A strict-correlation bound on the ground state of three electrons hopping on 5 sites of a body-centred cubic lattice

A finite lattice model has three spin-polarized electrons, at most one per site. With coordinates in units of 1/√3, the sites are A (1,1,0), B (0,0,1), C (2,0,1), D (1,1,2), E (2,0,3). The softened Coulomb pair energy 120/(r + 1) is rounded to w = 60, 56, 46, 41 at squared distances r² = 1, 4/3, 8/3, 11/3. A trap 12r² around D gives the rounded site energies v = A 16, B 12, C 12, D 0, E 12. With n_i counting the particles on site i, the Hamiltonian is Ĥ = T + Σ v_i n_i + W, where W is the total repulsion and T hops with amplitude −t = −5 along the bonds AB, AC, BD, CD, DE. E₀ is its lowest eigenvalue.

Bounds are rounded outwards (lower ones down, upper ones up). Gaps come from the printed numbers.

The pair energies are
   B  C  D  E
A 60 60 56 41
B    56 60 46
C       60 56
D          60

Upper bounds. Without hopping, the best configuration (list of occupied sites) is ADE, with repulsion 56 + 41 + 60 = 157 and site energy 28, so E₀ ≤ 185. A trial vector from diagonalizing 10 states gives E₀ ≤ 177.518, with ⟨n⟩ = A 0.88, B 0.34, C 0.08, D 0.71, E 0.99. Gaps are relative to the 7.482 that hopping gains.

Lower bounds. For any potential u, Ĥ = (T + Σ (v_i + u_i) n_i) + (W − Σ u_i n_i). The first part describes free fermions, and is at least the sum of its lowest filled levels, which are rounded down here. The second is classical, and is at least its minimum over the 10 configurations.
1. Take u = 0. The filled levels sum to −4.920 + 8.511 + 12.000 = 15.591. The classical minimum is 147, at ABE. So E₀ ≥ 162.591 (gap 200%).
2. Take u = −v, which leaves bare hopping. The filled levels sum to −10.679 − 3.311 + 0.000 = −13.990. The classical minimum is 157 + 28 = 185, at ADE. So E₀ ≥ 171.010 (gap 87%).
3. Take the mean field of the trial occupations, Σ_{j≠i} w_ij ⟨n_j⟩, rounded and shifted: u = (7, 46, 71, 35, 0). The filled levels sum to 10.919 + 21.817 + 34.701 = 67.437. The classical minimum is 176 − 152 = 24, at BCD. So E₀ ≥ 91.437 (gap 1151%).
4. Maximize over u, which is Kohn–Sham theory with the strictly correlated functional, and round: u = (0, 8, 11, 18, 0). The filled levels sum to 7.100 + 11.469 + 18.934 = 37.503. The classical minimum is 147 − 8 = 139, at ABE (tied with ADE, BCD and BCE). So E₀ ≥ 176.503 (gap 14%).

Before u is rounded, mixtures of the free ground states and of the classical minima share one density, A 0.85, B 0.31, C 0.15, D 0.72, E 0.97 (uncertified). The determinant of the filled levels is itself a trial state, with energy at most 178.0. The gap of 1.015 has two sources: the trial vector lies 0.300 above step 4's sum of levels and 0.715 above its classical minimum. Eight of the vector's likeliest configurations are
configuration | repulsion W | Σu | W − Σu above its minimum | probability
ADE | 56 + 41 + 60 = 157 | 18 | 0 | 0.586
ABE | 60 + 41 + 46 = 147 | 8 | 0 | 0.251
BDE | 60 + 46 + 60 = 166 | 26 | 1 | 0.075
CDE | 60 + 56 + 60 = 176 | 29 | 8 | 0.036
ACE | 60 + 41 + 56 = 157 | 11 | 7 | 0.033
ABD | 60 + 56 + 60 = 176 | 26 | 11 | 0.011
BCE | 56 + 46 + 56 = 158 | 19 | 0 | 0.0066
BCD | 56 + 60 + 60 = 176 | 37 | 0 | 0.0012

Changing the hopping, with u optimized anew and each gap relative to that hopping's gain:
t | E₀ ≥, with u = 0 | E₀ ≥, best u | E₀ ≤ | gap
1 | 170.4 | 184.132 | 184.301 | 24%
3 | 167.1 | 180.54 | 181.21 | 18%
5 | 162.5 | 176.503 | 177.518 | 14%
10 | 149.7 | 165.62 | 167.35 | 9.8%
30 | 94.6 | 111.41 | 113.86 | 3.4%
100 | −101.0 | −83.99 | −81.36 | 0.99%